Lowest level of a quantum-well structure with 200 meV barriers

In this cross-section the outer rectangles reach to infinity. The inner columns are 8, 5 and 6 nm wide, and the inner rows, from the top, 8 and 3 nm high.

  1    2    3   [4]   5
  6   [7]  [8]  [9] [10]
 11  [12] [13]  14   15
 16   17  [18]  19   20

Brackets mark the well material, with V = 0 and effective mass m = 0.1. Elsewhere V = 200 meV and m = 0.1. Bound the lowest level E of −∇·c∇ + V in the plane, where c = (38.1/m) meV·nm², and its binding energy below the continuum of the quantum wells. Then bound the probabilities of some well-occupied rectangles.

Bounds, including those on the binding energy and probabilities, are rounded outwards (lower ones down, upper ones up). Gaps, binding energies and the probabilities' ranges come from the printed bounds.

In meV and nm, c = 381.0 throughout. Motion along any one column or row costs at least that line's one-dimensional lowest level ε.

line | well widths | ε ≥
column 1, 6, 11, 16 | no well | 200
column 2, 7, 12, 17 | 11 nm | 19.7
column 3, 8, 13, 18 | unbounded | 0
column 4, 9, 14, 19 | unbounded | 0
column 5, 10, 15, 20 | 8 nm | 32
row 1, 2, 3, 4, 5 | 6 nm | 47.6
row 6, 7, 8, 9, 10 | unbounded | 0
row 11, 12, 13, 14, 15 | 13 nm | 15
row 16, 17, 18, 19, 20 | 5 nm | 59.9

The outermost lines put the continuum's edge between 32.0016 and 32.0017. With ε as the potential along the other axis, and c throughout, the adiabatic bound is E ≥ 10.1 by columns and 15.8 by rows. Hard walls around a 13×11 nm rectangle give E ≤ 381.0×290π²/20449 ≤ 53.4, too high to show binding.

Hersch's method gives each shared border its own number p, and adds p∫ψ² over that border to the energy on one side and −p∫ψ² on the other, which changes nothing in total. Each rectangle then separates into intervals with these Robin coefficients at their ends (c∂ψ/∂n + pψ = 0), and E is at least the lowest rectangle's level. The table gives each interval's two coefficients and its ground state, with rounded constants and coordinates measured within the rectangle, and adds up the exact levels, each rounded down.

rectangle | x ends: ground state | y ends: ground state | level ≥
1 | (open, −196): exp(0.514x) | (−168, open): exp(−0.441y) | 200 − 100.9 − 74.1 = 25.0
2 | (196, 20): sin(0.187x + 0.35) | (−268, open): exp(−0.703y) | 200 + 13.3 − 188.6 = 24.7
3 | (−20, −160): cosh(0.434x − 0.12) | (−198, open): exp(−0.520y) | 200 − 71.9 − 102.9 = 25.2
4 | (160, 178): cos(0.317x − 0.92) | (−72, open): exp(−0.189y) | 38.2 − 13.7 = 24.5
5 | (−178, open): exp(−0.467x) | (−186, open): exp(−0.488y) | 200 − 83.2 − 90.9 = 25.9
6 | (open, −270): exp(0.709x) | (50, 168): sin(0.210(8−y) + 0.45) | 200 − 191.4 + 16.8 = 25.4
7 | (270, −20): sin(0.125x + 0.17) | (44, 268): sin(0.219(8−y) + 0.30) | 5.9 + 18.3 = 24.2
8 | (20, 10): cos(0.123x − 0.40) | (58, 198): sin(0.221(8−y) + 0.40) | 5.7 + 18.6 = 24.3
9 | (−10, 44): cos(0.100x + 0.26) | (206, 72): sin(0.231y + 0.40) | 3.8 + 20.4 = 24.2
10 | (−44, open): exp(−0.115x) | (258, 186): sin(0.279y + 0.39) | −5.1 + 29.6 = 24.5
11 | (open, −272): exp(0.714x) | (228, −50): sin(0.228y + 0.36) | 200 − 194.2 + 19.8 = 25.6
12 | (272, −34): sin(0.0729x + 0.10) | (224, −44): sin(0.245y + 0.40) | 2.0 + 22.9 = 24.9
13 | (34, 146): cos(0.261x − 0.33) | (98, −58): sinh(0.0614y + 0.24) | 25.8 − 1.5 = 24.3
14 | (−146, 12): cosh(0.389(6−x) + 0.081) | (90, −206): cosh(0.556y + 0.45) | 200 − 57.8 − 118.0 = 24.2
15 | (−12, open): exp(−0.0315x) | (258, −258): exp(0.677y) | 200 − 0.4 − 174.8 = 24.8
16 | (open, −120): exp(0.315x) | (open, −228): exp(0.598y) | 200 − 37.8 − 136.5 = 25.7
17 | (120, −128): cosh(0.336x + 1.7) | (open, −224): exp(0.588y) | 200 − 43.1 − 131.7 = 25.2
18 | (128, 242): sin(0.361(5−x) + 0.52) | (open, −98): exp(0.257y) | 49.5 − 25.3 = 24.2
19 | (−242, 12): cosh(0.636(6−x) + 0.050) | (open, −90): exp(0.236y) | 200 − 154.0 − 21.3 = 24.7
20 | (−12, open): exp(−0.0315x) | (open, −258): exp(0.677y) | 200 − 0.4 − 174.8 = 24.8

Hence E ≥ 24.2, set by rectangles 7, 9, 14 and 18. Subdividing tightens this. Each row below uses the optimal p on its grid for the lower bound, and Rayleigh–Ritz with piecewise biquadratic functions for the upper one. Those end in exponential tails.

parts per inner side | per open side | numbers p | lower | upper | gap/binding | time
1 | 1 | 31 | 24.40 | 27.25 | 44% | 7 ms
2 | 2 | 142 | 25.16 | 25.68 | 8.0% | 20 ms
4 | 4 | 604 | 25.42 | 25.55 | 2.0% | 50 ms
8 | 8 | 2488 | 25.504 | 25.536 | 0.49% | 0.3 s
16 | 17 | 10676 | 25.5269 | 25.5349 | 0.12% | 1.4 s

It binds by 6.4667 to 6.4748 meV (the table divides by the first), where the adiabatic bound allows 16.3 and the certificate 7.9.

Add a potential ±v where the ground state has probability P. As a trial state it gives E(±v) ≤ E ± vP, so with E ≤ 25.5349, Hersch's lower bounds on E(+v) and E(−v) confine P.

place | v | E(+v) ≥ | E(−v) ≥ | proved range of P | best trial state
8 | 2 | 26.0478 | 24.9360 | 25.6% to 30.0% | 27.8%
9 | 2 | 25.9625 | 25.0092 | 21.3% to 26.3% | 23.8%
7 | 2 | 25.8839 | 25.0805 | 17.4% to 22.8% | 20.1%
10 | 2 | 25.6706 | 25.2952 | 6.7% to 12.0% | 9.2%
the barrier | 5 | 25.6576 | 25.3466 | 2.4% to 3.8% | 3.1%